Three electrons in a harmonic trap with a barrier, in one dimension

Three electrons (ħ = m = 1) move in the continuum on the whole line, in the potential v(x) = 0.25x² + 5 exp(−(x − 1)²). They have the softened Coulomb repulsion w(r) = 1/√(r² + 0.25). E is the lowest doublet, and E′ the lowest quartet.

Bounds, including those on v, orbital energies and Onsager's cost, are rounded outwards (lower ones down, upper ones up). Gaps and the percentage recovered come from the printed numbers.

Cutting the line at ±7 with Neumann conditions can only lower E, and v ≥ 12.250 outside. With one, two or three electrons out there, their repulsion dropped and the rest bounded as below, the energy is at least 3.246 + 12.250 = 15.496, 1.016 + 2 × 12.250 = 25.516 or 3 × 12.250 = 36.750. So a lower bound for |x| < 7 holds on the whole line, up to 15.496.

Inside the cuts, orbitals 1 to 5 have energies of at least 1.016, 2.253, 2.957, 3.434, 4.448. Dropping w gives E ≥ 2 × 1.016 + 2.253 = 4.285.

Onsager: w is positive definite, so the three electrons with countercharges 1, 0.9 and 0.5 at −1.75, −0.75 and 2.75 have energy ≥ 0, self-terms included. In place of their repulsion, v gains w(|x + 1.75|) + 0.9w(|x + 0.75|) + 0.5w(|x − 2.75|), at a cost of ½(3 + 1² + 0.9² + 0.5²)w(0) + 0.9w(1) + 0.45w(3.5) + 0.5w(4.5) ≤ 6.103. The new levels inside the cuts give E ≥ 2 × 3.569 + 4.146 − 6.103 = 5.181, recovering 37% of w's effect (about 2.44).

A preliminary trial state gives E ≤ 6.73. Bazley's inequality w ≥ P[P(w + c)⁻¹P]⁻¹P − c holds for any projection P and shift c > 0. If P keeps the orbital products with energy under the cutoff 6.73 + 3c, all others stay at or above 6.73, and a finite matrix gives the bound. Projected singly, the pairs in the orbitals (1,1,2), even or odd under exchange, would trade means for harmonic means:
pair | number | ⟨w⟩ | 1/⟨1/(w + 0.2)⟩ − 0.2
(1,1) even | 1 | 1.294 | 1.123
(1,2) odd | 1.5 | 0.992 − 0.254 ≈ 0.738 | 0.659
(1,2) even | 0.5 | 0.992 + 0.254 ≈ 1.246 | 1.053
First order is about 4.285 + 1.294 + 1.5 × 0.738 + 0.5 × 1.246 ≈ 7.309. The cutoff 7.33 keeps eleven doublets and gives 6.628. The best trial state's main configurations in the first eight orbitals have these uncertified weights.
orbitals | energy | in that matrix's lowest state | in the best trial state
(1,1,3) | 2 × 1.016 + 2.957 = 4.989 | 0.9769 | 0.9465
(1,2,3) | 1.016 + 2.253 + 2.957 = 6.226 | 0.0176 | 0.0175
(2,2,3) | 2 × 2.253 + 2.957 = 7.463 | left out | 0.0145
(1,3,4) | 1.016 + 2.957 + 3.434 = 7.407 | left out | 0.0128
(1,1,2) | 2 × 1.016 + 2.253 = 4.285 | 0.0019 | 0.0021
(1,1,5) | 2 × 1.016 + 4.448 = 6.480 | 0.0017 | 0.0018
(1,1,4) | 2 × 1.016 + 3.434 = 5.466 | 0.0015 | 0.0016
all others | – | 0.0004 | 0.0032

Rayleigh–Ritz with walls at ±7 gives upper bounds, and gaps are relative to w's effect, 2.44.
c | cutoff | Neumann states | lower | upper | gap | time
0.2 | 7.33 | 11 | 6.62 | 6.80 | 7.4% | 80 ms
0.7 | 8.83 | 32 | 6.706 | 6.733 | 1.1% | 0.11 s
1.5 | 11.23 | 92 | 6.7185 | 6.7269 | 0.34% | 0.14 s
3 | 15.73 | 363 | 6.7231 | 6.7252 | 0.086% | 0.25 s
5 | 21.73 | 1167 | 6.72420 | 6.72471 | 0.021% | 1.6 s
At the fixed cutoff 15.73, c = 0.15 gives 6.7180, c = 1.5 gives 6.7219, c = 3 gives 6.7231 and c = 3.3 gives only the omitted states' 15.73 − 3 × 3.3 = 5.83. Altogether 6.72420 ≤ E ≤ 6.72471.

The same method encloses the other state.
state | bound without w (inside the cuts) | main orbitals and weight | lower | upper | minus E
lowest quartet | 6.226 | (1,2,3), 98% | 7.445332 | 7.445407 | [0.720622, 0.721207]

Other repulsions give:
w | E | E′ − E
0.1/√(r² + 0.25) | [4.58819, 4.58834] | [1.76543, 1.76560]
0.25/√(r² + 0.25) | [5.03154, 5.03223] | [1.50805, 1.50879]
0.5/√(r² + 0.25) | [5.7502, 5.7522] | [1.09476, 1.09686]
1.5/√(r² + 0.25) | [7.5076, 7.5096] | [0.51472, 0.51702]